Error bounds on the occupation of 5b₁ in H₂CGeH₂

H₂CGeH₂ has the twofold axis z pointing from C to Ge, and its two ends twisted by τ from the planar (yz) form. It has C–H = 1.09 Å, C–Ge = 1.78 Å, Ge–H′ = 1.53 Å, ∠HCGe = 122°, ∠H′GeC = 122° and τ = 0°. Ĥ is the Coulomb Hamiltonian of 8 electrons (34 more are frozen) in 9 orbitals: 4b₂² 11a₁² 5b₂² 4b₁² of Hartree–Fock (RHF) in cc-pVDZ, and the lowest 5 of the 6 virtual combinations closest to the STO-3G space. Its rounded integrals define a finite-basis problem, not the continuum one. Energies are in mEh, with totals counted from E(RHF) = −2115.456 Eh. The Fock levels are 4b₂ −573 (47% on C), 11a₁ −483 (40% on C), 5b₂ −479 (57% on H′), 4b₁ −302 (57% on C), 5b₁ 194 (57% on Ge), 12a₁ 305 (46% on H′), 6b₂ 445 (51% on Ge), 13a₁ 531 (51% on Ge) and 14a₁ 670 (46% on C). Percentages are uncertified weights of orbitals on sets of like atoms and, below, of vectors in excitations i → a of the RHF determinant (only the largest are listed).

ψ is the lowest of 1408 ¹A₁ states (in C₂v), and A is the occupation of 5b₁, the number of electrons in that orbital. Operators are projected on these states. Enclose ⟨A⟩ in ψ from the means E, a and standard deviations σ, Δ of Ĥ, A in trial states φ: Ritz vectors in the Hartree–Fock determinant's Krylov spaces. A sharp floor under the second level may be used. Bounds are rounded outwards. Widths are taken from the printed bounds; other table entries, intermediate steps and diagnostics use unrounded values.

As an exception, ratios quoted in the text come from the printed numbers. Bounds on sin θ are rounded up, and the worst-case cos θ down.

The one-electron matrix of A has the rounded eigenvalues 0 (×8), 1. Filling the unrounded ones from either end with 4 pairs gives A₋ = 0 ≤ A ≤ A₊ = 2. The determinant is an eigenstate of A, with Δ = 0, and its σ² = 256² is 18% 4b₁² → 5b₁², 13% 11a₁ 4b₁ → 5b₁ 13a₁ and 9.9% 11a₁ 4b₁ → 5b₁ 14a₁. The second ¹A₁ level (88% 4b₁ → 5b₁), rounded down, is β = 267. A verified Cholesky factorization of Ĥ − β plus a rank-one term proves that only ψ lies below it (this step needs the whole matrix, and is not timed below).

Write ψ = φ cos θ + χ sin θ, with χ ⊥ φ. Any admixture of levels above β adds to the spread of φ's energy, so (Temple, Eckart) tan θ ≤ σ/(β − E), which for Krylov 2 is 97.22/(267 + 50.9): at worst, sin θ = 0.2925 and cos θ = 0.9562. If B ⪰ 0 has mean b in φ, Cauchy–Schwarz gives ⟨B⟩ ≥ ⟨ψ|B|φ⟩²/b ≥ (b cos θ − Δ sin θ)²/b for a positive bracket (Weinhold). Here a = 0.026 and Δ = 0.1980. For B = A the bracket is 0.026×0.9562 − 0.1980×0.2925 = −0.033, which adds nothing to A₋. For B = 2 − A the bracket is 1.974×0.9562 − 0.1980×0.2925 = 1.830, so ⟨A⟩ ≤ 2 − 1.830²/1.974 ≈ 0.31.

The same steps for each trial state, with the milliseconds taken to find it, give:
φ | dimension | ms | E | σ | a | Δ | sin θ ≤ | lower | upper
RHF | 1 | <0.1 | 0.0 | 256 | 0.000 | 0 | 0.692 | A₋ | 0.96
Krylov 2 | 2 | 3 | −50.9 | 97.2 | 0.026 | 0.198 | 0.293 | A₋ | 0.31
Krylov 4 | 4 | 7 | −58.4 | 34.1 | 0.059 | 0.316 | 0.105 | 0.01 | 0.15
Krylov 6 | 6 | 11 | −59.1 | 12.9 | 0.071 | 0.353 | 0.0395 | 0.045 | 0.102
Krylov 8 | 8 | 14 | −59.2 | 3.84 | 0.073 | 0.359 | 0.0118 | 0.064 | 0.082
Krylov 12 | 12 | 21 | −59.2 | 0.845 | 0.0729 | 0.359 | 0.00259 | 0.0710 | 0.0749
Krylov 16 | 16 | 28 | −59.2 | 0.0690 | 0.07289 | 0.359 | 0.000212 | 0.07273 | 0.07304

The width at Krylov 16 is 0.43% of 0.0729, the distance from RHF's 0 to the uncertified true 0.0729.

Diagonalization (uncertified) gives E₀ = −59.23 and ⟨A⟩ = 0.072887, and locates the slack. For some of the trial states, the table compares the bound on sin θ that an exact E₀ would allow with the true value, and then shows what the error χ is made of and how much it changes ⟨A⟩:
φ | E − E₀ | Eckart's √((E − E₀)/(β − E₀)) | true sin θ | χ | unsigned cosine of χ and (A − a)φ | linear term, sin 2θ ⟨χ, Aφ⟩ | ⟨A⟩ − a
Krylov 2 | 8.3 | 0.16 | 0.11 | 85% doubles | 0.68 | 0.029 | 0.047
Krylov 4 | 0.85 | 0.051 | 0.035 | 78% doubles | 0.56 | 0.013 | 0.014
Krylov 6 | 0.094 | 0.017 | 0.011 | 44% singles | 0.29 | 0.0023 | 0.0024
Krylov 8 | 0.013 | 0.0063 | 0.0050 | 82% singles | 0.047 | 0.00017 | 0.00019
Krylov 12 | 0.00049 | 0.0013 | 0.00088 | 62% singles | 0.075 | −4.7×10⁻⁵ | −4.7×10⁻⁵

At Krylov 4, the bound on sin θ is 3.0 times the truth: it allows for an error only 326 above E₀, while the root-mean-square excitation is 970.

With Krylov 16's sin θ ≤ 0.000212, other observables are bounded too:
observable | range | RHF | a | Δ | lower | upper
dipole moment μ_z, Σqz over all charges q, about the centre of nuclear charge (in D) | [−44.2, 41.5] | 0.8797 | 0.5963 | 6.68 | 0.5934 | 0.5991
quadrupole moment Θ_xx, ½Σq(3x² − r²) over all charges q, about the centre of nuclear charge (in ea₀²) | [−25.5, 23.5] | −1.7615 | −1.7970 | 5.24 | −1.7992 | −1.7947

Varying C–Ge, with new orbitals, Krylov 16 gives:
C–Ge | β − E | σ | sin θ ≤ | range | a | Δ | lower | upper
1.50 Å | 403 | 0.0165 | 4.09×10⁻⁵ | [0, 2] | 0.044721 | 0.284 | 0.044697 | 0.044744
1.78 Å | 326 | 0.0690 | 0.000212 | [0, 2] | 0.07289 | 0.359 | 0.07273 | 0.07304
2.10 Å | 258 | 0.364 | 0.00141 | [0, 2] | 0.1201 | 0.453 | 0.1188 | 0.1214
2.40 Å | 213 | 0.737 | 0.00347 | [0, 2] | 0.1809 | 0.545 | 0.1771 | 0.1848
2.80 Å | 148 | 2.14 | 0.0145 | [0, 2] | 0.313 | 0.659 | 0.294 | 0.333

So ⟨A⟩ rises at each step from 1.50 Å to 2.80 Å.